Fermions at fillings 3/8, 4/9 and 3/4 of the lowest Landau level, with V₁ = 1, V₃ = 0.2, V₅ = 1 and V₇ = 0.1

Spin-polarized fermions on the infinite plane are confined to the lowest Landau level, with ν particles per flux quantum. A pair with relative angular momentum m costs Vₘ, with V₁ = 1, V₃ = 0.2, V₅ = 1 and V₇ = 0.1, and all others zero. We bound e, the least energy per particle, in this projected model.

Bounds are rounded outwards: lower ones down, and upper ones (the trial states' energies) up. Gaps and percentages come from the printed numbers.

The guiding centres Rⱼ have a structure factor s = ⟨|Σⱼ exp(ik·Rⱼ)|²⟩/N ≥ 0, averaged over angles and without the mean density's peak. Write x = k² and [f] = ∫s f exp(−x/2) dx. A particle has on average aₘ = 2ν − 2(−1)ᵐ + [Lₘ] ≥ 0 partners of relative angular momentum m, with Laguerre's Lₘ(x). The statistics make aₘ = 0 for even m. Pairs of holes can't be negative in number either, so aₘ ≥ 8 − 4/ν for odd m. With U = L₁ + 0.2L₃ + L₅ + 0.1L₇ = 23/10 − (73/10)x + (127/20)x² − (137/60)x³ + (17/48)x⁴ − (31/1200)x⁵ + (7/7200)x⁶ − (1/50400)x⁷, e = ½ΣVₘaₘ = 2.3ν + 2.3 + [U]/2. Since s ≥ 0, any W ≤ U has [W] ≤ [U]. A certificate is a W whose moment the constraints bound from below. Interval arithmetic proves each inequality for all x > 0.

Those are the pair constraints. For three-fermion operators O, ⟨O†O + OO†⟩ ≥ 0 gives matrix conditions on the same unknowns. T2 is for a pair with odd m and a hole with angular momentum j about it, up to some m + j. Its diagonal is aₘ/4 + [ψ] ≥ 1, where ψ = 2(i!/(i + l)!) xˡ Lᵢ⁽ˡ⁾(x)² exp(−x/2), i = min(m, j) and l = |m − j|. T1 is for three particles, up to some total angular momentum, and starts with 3a₁ + a₃ ≥ 16 − 16/(3ν).

ν = 3/8.
W = −0.592L₀ + 0.595L₁ − 0.309L₂ − 0.139L₄ + 0.906L₅ − 0.065L₆ + 0.064L₇ − 0.014L₈ + 0.002L₁₀ + 0.001L₁₁ = 0.449 − 3.928x + 8.039x²/2 − 9.065x³/6 + 5.426x⁴/24 − 2.042x⁵/120 + 0.873x⁶/720 − 0.522x⁷/5040 + 0.241x⁸/40320 − 0.075x⁹/362880 + 0.013x¹⁰/3628800 − 0.001x¹¹/39916800 ≤ U

x | 0.5 | 1 | 1.7 | 4.6 | 7 | 11.9 | 15
U | −0.027 | −0.604 | −0.363 | −5.449 | −6.619 | −5.251 | −388
W | −0.685 | −0.760 | −0.363 | −5.450 | −7.047 | −5.291 | −392

So [W] = −5.366 − 0.898ν + 0.595a₁ + 0.906a₅ + 0.064a₇ + 0.001a₁₁, and e ≥ 3.1625 − 2.851375 = 0.311125.

ν = 4/9. Use T2 for m = 5 and j = 1, with ψ = (1/60)x⁴(5 − x)² exp(−x/2). The optimum with pair constraints alone violates it, with a₅/4 + [ψ] = 0.502.
W = −2.57L₀ − 1.35L₂ − 0.71L₄ + 0.3275L₅ − 0.35L₆ + 0.1L₇ + 1.31ψ = −4.5525 + 5.3025x − 5.485x²/2 + 3.065x³/6 − 0.8225x⁴/24 − 0.3275x⁵/120 + 0.35x⁶/720 − 0.1x⁷/5040 + 1.31ψ ≤ U

x | 0.5 | 1 | 2.1 | 4 | 5.6 | 7 | 10 | 16.9
U | −0.027 | −0.604 | −0.260 | −3.563 | −7.844 | −6.619 | 13.11 | −1210
W | −2.504 | −1.306 | −0.271 | −3.675 | −7.851 | −7.573 | −6.093 | −1220

So [W] = −9.505 + 9.105ν + 0.1a₇ + 1.31(a₅/4 + [ψ] − 1), and e ≥ 299/90 − 131/48 = 427/720.

ν = 3/4.
W = −0.67L₀ + 0.59L₁ − 0.31L₂ − 0.14L₄ + 0.93L₅ − 0.04L₆ + 0.1L₇ = 0.46 − 4.52x + 9.65x²/2 − 11.44x³/6 + 7.41x⁴/24 − 2.79x⁵/120 + 0.66x⁶/720 − 0.1x⁷/5040 ≤ U

x | 0.5 | 1 | 1.9 | 4 | 6.6 | 10 | 15.5
U | −0.027 | −0.604 | −0.288 | −3.563 | −7.686 | 13.11 | −540
W | −0.813 | −0.855 | −0.298 | −3.785 | −7.734 | 11.85 | −543

So [W] = −1.93 + 0.59(a₁ − 8/3) + 0.93(a₅ − 8/3) + 0.1(a₇ − 8/3), and e ≥ 4.025 − 0.965 = 3.06.

Upper bounds come from Hartree–Fock states. Uniform occupation gives 2νΣVₘ, and each density wave adds its direct energy less its exchange. Laughlin's 1/p state has aₘ = 0 for m < p, so its energy is at most the largest that the constraints then allow. Four crystals that converged poorly are left out.

State | ν = 3/8 | ν = 4/9 | ν = 3/4
uniform occupation | 1.73 | 2.05 | 3.450
stripes | 1.19 (period 2.9) | 1.56 (period 2.9) | 3.268 (period 2.9)
triangular Wigner crystal | 1.55 | 1.74 | –
triangular crystal of 3-particle bubbles | 1.30 | 1.67 | 3.344 (of holes)
triangular crystal of 4-particle bubbles | 1.42 | 1.73 | –
domains of Laughlin's 1/3 and 2/3 | 2.20 | 2.58 | –
triangular crystal of 2-particle bubbles | – | – | 3.294 (of holes)

Optimized lower bounds follow, first from the pair constraints up to a given m, and last with one group of them left out.

Constraints | ν = 3/8 | ν = 4/9 | ν = 3/4 | Time
m ≤ 7 | 0.25 | 0.43 | 3.066 | 0.03 s
m ≤ 11 | 0.31 | 0.44 | 3.095 | 0.05 s
m ≤ 15 | 0.31 | 0.44 | 3.098 | 0.07 s
m ≤ 19 | 0.31 | 0.44 | 3.099 | 0.08 s
pairs and T1 to 15 | 0.35 | 0.98 | 3.099 | 0.2 s
pairs and T2 to 4 | 0.31 | 0.44 | 3.099 | 0.09 s
pairs and T2 to 10 | 0.47 | 0.93 | 3.104 | 0.4 s
pairs and T1 to 15 and T2 to 16 | 0.57 | 1.05 | 3.110 | 1.4 s
m ≤ 19 without aₘ ≥ 0 | −0.26 | 0.28 | 3.099 | –
m ≤ 19 without hole pairs | – | – | 2.657 | –

With gaps relative to the best trial energy:
At ν = 3/8, 0.57 ≤ e ≤ 1.19 (52%); T1 and T2 close 30% of the gap that pairs leave.
At ν = 4/9, 1.05 ≤ e ≤ 1.56 (33%); T1 and T2 close 54% of the gap that pairs leave.
At ν = 3/4, 3.110 ≤ e ≤ 3.268 (4.8%); T1 and T2 close 6.5% of the gap that pairs leave.

The first amplitudes at the relaxations' optima are uncertified, and 0 means under 0.0005.

m | 1 | 3 | 5 | 7
ν = 3/8: aₘ with pair constraints | 0 | 3.20 | 0 | 0
with T1 and T2 | 0.39 | 2.47 | 0.13 | 1.36
in the best trial state | 0.85 | 1.97 | 0.99 | 1.41
ν = 4/9: aₘ with pair constraints | 0 | 4.49 | 0 | 0
with T1 and T2 | 0.90 | 2.53 | 0.57 | 1.30
in the best trial state | 1.15 | 2.24 | 1.34 | 1.68
ν = 3/4: aₘ with pair constraints | 2.67 | 3.00 | 2.67 | 2.67
with T1 and T2 | 2.67 | 3.11 | 2.67 | 2.67
in the best trial state | 2.81 | 3.13 | 2.80 | 2.98